Lower bounds from smaller clusters, for charges (+2, −2, +3, −3) of masses (10, 1.5, 1, 1)

Four point charges move in continuous three-dimensional space, with H = Σ pᵢ²/2mᵢ + Σᵢ<ⱼ qᵢqⱼ/rᵢⱼ and ħ = 1. Particles 1 to 4 have charges +2, −2, +3, −3 and masses 10, 1.5, 1, 1. E is the bottom of the spectrum, at zero total momentum. Labels such as 12 name groups of particles. Bound E by splitting H.

Bounds are rounded outwards (lower ones down, upper ones up). Gaps, and percentages of them, come from the printed numbers.

If H is split into pieces, E is at least the sum of their ground energies. An attraction −g/r with kinetic energy νk²/2, where the momentum k is conjugate to the separation, has the ground energy −g²/(2ν). An isolated pair has ν = 1/mᵢ + 1/mⱼ:
attracting pairs | g | ν | energy alone
12 | 4 | 23/30 | −10.43
14 | 6 | 1.1 | −16.36
23 | 6 | 5/3 | −10.8
34 | 9 | 2 | −20.25

Drop the repulsions (13, 24) and divide each particle's kinetic energy equally among its attractions. Rounded down, the pairs get ν₁₂ = 0.3833; ν₁₄ = 0.55; ν₂₃ = 5/6; ν₃₄ = 1, so E ≥ −½[16/0.3833 + 36/0.55 + 36/(5/6) + 81/1] ≥ −115.70. Better, particle 1 gives 0.49 to 12 and 0.51 to 14; 2 gives 0.59 to 12 and 0.41 to 23; 3 gives 0.39 to 23 and 0.61 to 34; 4 gives 0.61 to 14 and 0.39 to 34. Then ν₁₂ = 0.4423; ν₁₄ = 0.661; ν₂₃ = 0.6633; ν₃₄ = 1, and E ≥ −½[16/0.4423 + 36/0.661 + 36/0.6633 + 81/1] ≥ −112.96.

At zero total momentum p₁ can be eliminated, and any combination Σcₙpₙ with cⱼ − cᵢ = 1 (and c₁ = 0) is conjugate to the separation of i and j. A semidefinite program picks
k₁₂ = p₂ + 0.34p₃ + 0.17p₄, ν₁₂ = 0.545
k₁₄ = 0.17p₂ + 0.41p₃ + p₄, ν₁₄ = 0.817
k₂₃ = −0.41p₂ + 0.59p₃ + 0.15p₄, ν₂₃ = 1.034
k₃₄ = −0.12p₂ − 0.6p₃ + 0.4p₄, ν₃₄ = 1.487
To three decimals, Σνk² is 0.764p₂² + 1.096p₃² + 1.094p₄² + 0.198p₂·p₃ + 0.193p₂·p₄ + 0.202p₃·p₄, and twice the kinetic energy is 0.767p₂² + 1.1p₃² + 1.1p₄² + 0.2p₂·p₃ + 0.2p₂·p₄ + 0.2p₃·p₄. Unrounded, the latter minus the former is positive semidefinite. So E ≥ −½[16/0.545 + 36/0.817 + 36/1.034 + 81/1.487] ≥ −81.36.

A triple can also keep part of a repulsion. Each takes a positive part of the kinetic form, which fixes its three ν (rounded here, with their shares of the isolated values; the rest of each is spent in triples that lack that pair). Its energy is at least inf (hφ)/φ for its Hamiltonian h and any φ > 0 (Barta). Here log φ is a polynomial of 255 terms in compactified distances, and Bernstein expansions verify the infimum. With optimized shares:
124: potential −2.36/r₁₂ − 2.16/r₁₄ + 2.4/r₂₄, with ν₁₂ = 0.3731 (49%), ν₁₄ = 0.3255 (30%), ν₂₄ = 0.2156 (13%). Its pair 12 alone would have −7.464, and the triple is above −7.535.
123: potential −1.64/r₁₂ − 2.1/r₂₃ + 1.56/r₁₃, with ν₁₂ = 0.3477 (45%), ν₂₃ = 0.5455 (33%), ν₁₃ = 0.0538 (4.9%). Its pair 23 alone would have −4.042, and the triple is above −5.149.
234: potential −3.9/r₂₃ − 3.51/r₃₄ + 3.6/r₂₄, with ν₂₃ = 0.9563 (57%), ν₃₄ = 0.7884 (39%), ν₂₄ = 0.0780 (4.7%). Its pair 23 alone would have −7.953, and the triple is above −9.143.
134: potential −3.84/r₁₄ − 5.49/r₃₄ + 4.44/r₁₃, with ν₁₄ = 0.7413 (67%), ν₃₄ = 1.1606 (58%), ν₁₃ = 0.1319 (12%). Its pair 34 alone would have −12.98, and the triple is above −13.359.
So E ≥ −7.535 − 5.149 − 9.143 − 13.359 ≥ −35.19.

From above, 200 correlated Gaussians give E ≤ −31.25, in ball arithmetic. Relative to that energy:
pieces | E ≥ | gap | seconds
pairs, equal shares | −115.70 | 270% | –
pairs, tuned shares | −112.96 | 261% | –
pairs, mixed momenta | −81.36 | 160% | 0.04
triples | −35.19 | 13% | 74
Thus −35.19 ≤ E ≤ −31.25, from the row for triples. Triples close 92% of the gap that pairs leave.

The rest is uncertified. The triples' own trial energies add up to −34.97, so up to about 5.6% of their gap comes from bounding them, and the rest from the splitting. With the repulsions dropped, the best triples would give about −78.4. In the Gaussian state the repulsion is 13.2 (13) and 12.4 (24), or 51% of the pairs' gap of 50.11. Each triple's mean in that state exceeds its bound. The last column is the loss, relative to |E|, of the best splitting without that triple and its copies.
triple | mean | excess, over all copies | loss without it
124 | −6.656 | 0.879 | 6.3%
123 | −4.474 | 0.675 | 4.4%
234 | −7.812 | 1.331 | 24%
134 | −12.316 | 1.043 | 38%

The relaxations' optimal ⟨1/r⟩, beside the Gaussian state's:
pairs | coupling | pairs' optimum | triples' optimum | Gaussians
12 | −4 | 7.34 | 4.4 | 4.25
13 | +6 | dropped | 2.2 | 2.20
14 | −6 | 7.34 | 4.2 | 3.39
23 | −6 | 5.80 | 3.1 | 2.53
24 | +6 | dropped | 1.9 | 2.06
34 | −9 | 6.05 | 3.7 | 3.95